Weighted clusters for the spin-3/2 Heisenberg model on a six-coordinated tetragonal net, J = (1, 0.2)

Spins 3/2 sit on an infinite six-coordinated tetragonal net. Its 3D cell has eight sites (A1 to A8), and A5(0,1,0) is A5 shifted by (0,1,0) cells. Each cell's 24 bonds form two symmetry classes:
class 1, J₁ = 1: A1–A5, A1–A5(0,1,0), A2–A3, A2–A3(−1,0,0), A4–A7(0,1,0), A4–A7(1,1,0), A6–A8, A6–A8(0,−1,0) (making chains)
class 2, J₂ = 0.2: A1–A2, A1–A2(1,1,1), A1–A4, A1–A4(0,1,1), A2–A8, A2–A8(1,0,1), A3–A5(1,0,0), A3–A5(0,−1,−1), A3–A6, A3–A6(1,0,1), A4–A8(1,0,0), A4–A8(1,0,1), A5–A7, A5–A7(0,1,1), A6–A7, A6–A7(0,0,−1) (making separate nets)
H = Σ J Sᵢ·Sⱼ counts each bond once, with ħ = 1. Bound the ground-state energy per site, e.

Bounds are rounded outwards (lower ones down, upper ones up), and a tiny safety margin can shift even round values. Gaps and percentages come from the printed numbers.

Let c₁, c₂ be the means of ⟨S·S⟩ over each class. Then e = c₁ + 0.4 c₂. Adding angular momenta shows 2c₁ ≥ −6 on a two-arm star (A1, A5, A5(0,1,0)) and 2c₁ + c₂ ≥ −33/4 on a three-arm star (A1, A2, A5, A5(0,1,0)). Multiplying by 0.1 and 0.4 and summing gives e ≥ −3.9000.

Any state bounds e from above. These repeat a unit along the given cell vectors, perhaps with commuting or disjoint gates on top, so that interval arithmetic can evaluate them on the infinite lattice.
optimized unit | repeated by | e ≤
eight unentangled spins | (1,0,0) (0,1,0) (0,0,1) | −3.15 + 10⁻⁶
eight spins with 24 commuting gates exp(−iθSᶻSᶻ), one a bond, in local axes | (1,0,0) (0,1,0) (0,0,1) | −3.4590
four 6-site clusters | (1,1,0) (1,0,1) (1,−1,−1) | −3.4169
two 8-site clusters joined by four 2-site gates | (1,1,0) (1,0,1) (0,1,1) | −3.4775

For Anderson's cluster bound, spread one cell's total couplings, 8 for c₁ and 3.2 for c₂, over the matching terms in a cluster, to make an operator W. Averaged over its symmetry copies, ⟨W⟩ = 8e in the ground state, so e ≥ λ/8 for its lowest eigenvalue λ. The weights can be tuned, and other terms added with weights that cancel over equivalent places, since neither changes that average. These are five of 36 clusters tried with tuned weights, each the best trade-off of bound and simplicity in its size range, except IV, picked as a weaker contrast:
I, a class-2 bond with two of its ten neighbours: A1, A2, A5, A4
II, A1 with four of its six neighbours: A1, A4, A2(1,1,1), A5, A5(0,1,0)
III, a class-2 bond with four of its ten neighbours: A1, A2, A5, A3(−1,0,0), A8(1,0,1), A3
IV, a class-1 bond with four of its ten neighbours: A1, A5, A2, A3(0,1,1), A4, A7(0,1,1)
V, a square with four of its 16 neighbours: A1, A2, A3(−1,0,0), A5, A7, A8(1,0,1), A3, A1(0,−1,0)

The table has certified lower bounds on e, with the number of free weights in brackets. The gap is from a row's best bound to the best trial state's energy, relative to that energy's magnitude, 3.4775.
cluster | sites | bonds by class | equal weights | tuned weights | added pair terms | added four-site terms | gap | seconds
I | 4 | 1+2 | −4.2258 | −4.2258 (1) | −4.2258 (2) | none free | 22% | 0.2
II | 5 | 2+2 | −3.7626 | none free | none free | none free | 8.2% | <0.1
III | 6 | 3+3 | −3.8920 | −3.7581 (4) | −3.7501 (10) | none free | 7.8% | 1
IV | 6 | 1+4 | −4.2258 | −4.2258 (1) | −4.2258 (2) | none free | 22% | 0.3
V | 8 | 4+4 | −3.7374 | −3.7352 (2) | −3.6930 (10) | not run | 6.2% | 31
On V, tuned weights close 0.85% of the gap from −3.7374 and added pair terms 16%. The 5 sites of II beat the 6 of IV by 0.4632.

Number the sites of III from 1 to 6. Each row's terms share its weight evenly.
for | terms | equal weight | mean in a ground state of that W | tuned weight
c₁ | 1–3 | 8/3 | −3.309 | 0.2
c₁ | 2–4 | 8/3 | −2.814 | 3.9
c₁ | 2–6 | 8/3 | −2.884 | 3.9
c₂ | 1–2 | 16/15 | −2.048 | 1.7
c₂ | 2–5 | 16/15 | −2.214 | 1.7
c₂ | 3–4 | 16/15 | −2.410 | −0.2
Equal weights let c₁ be −3.309 on 1–3 but −2.814 on the equivalent 2–4. Tuning gives these two terms the weights 0.20 and 3.9, and both means become −2.848 in a mixture of the tuned W's lowest states. For total Sᶻ = 2, 3, 4, 5, 6, W's lowest levels are −30.0765, −30.0765, −30.0765, −30.0504, −29.9576, and no other sector goes below the least of them. With these rounded weights, interval Cholesky factorization proves W ≥ −30.0766, so e ≥ −3.7596. The table's −3.7581 comes from a separate certificate, with the weights tuned to seven decimals.

That optimum still tells apart operators that the lattice makes equivalent. Added terms equalize the set below, the best of up to four tried, using one of the six further free weights.
added terms | mean beforehand | weight
S·S on 2–3 | 2.071 | −1.2
S·S on 5–6 | 2.190 | 1.2
The six earlier weights are now 0.1, 4, 3.9, 1.7, 2, −0.5. With this rounding, W ≥ −30.0027, so e ≥ −3.7504, a gain of 0.0092. The table's −3.7501 comes from a separate certificate, with all ten free weights tuned to seven decimals.

The best lower bound is the table's entry for V with added pair terms, whose certificate isn't printed. So −3.6930 ≤ e ≤ −3.4775, which is 0.3275 to 0.5430 below the unentangled state's −3.15. Quantum Monte Carlo on 1152 sites at temperature 1/20 gives an uncertified −3.5089 ± 0.0009, 85% of the way from the lower bound to the upper.
uncertified mean | optimum of cluster V | best trial state | difference × coefficient in e
c₁ | −2.7995 | −2.6921 | 0.1074
c₂ | −2.2336 | −1.9635 | 0.1080
The last column adds up to 0.2154, which differs from cluster V's gap of 0.2155 owing to rounding.

Retuning cluster III, without added terms, at other values of J₂ gives these bounds, beside its uncertified means:
J₂ | e ≥ | c₁ | c₂
−0.4 | −4.6517 | −2.91 | 2.17
−0.2 | −3.7946 | −2.96 | 2.10
0 | −3.0001 | −3.00 | 0.01
0.4 | −4.7320 | −2.69 | −2.55
0.6 | −5.7807 | −2.57 | −2.68
1 | −7.9813 | −2.37 | −2.80
Used as a trial state at another J₂, the original ground state has energy e + (2c₂)(J₂ − 0.2), which can't be below that row's bound. Since e ≤ −3.4775, J₂ = 1 gives c₂ ≥ (−7.9813 + 3.4775)/1.6 ≥ −2.815 and J₂ = 0 gives c₂ ≤ (−3.0001 + 3.4775)/(−0.4) ≤ −1.193.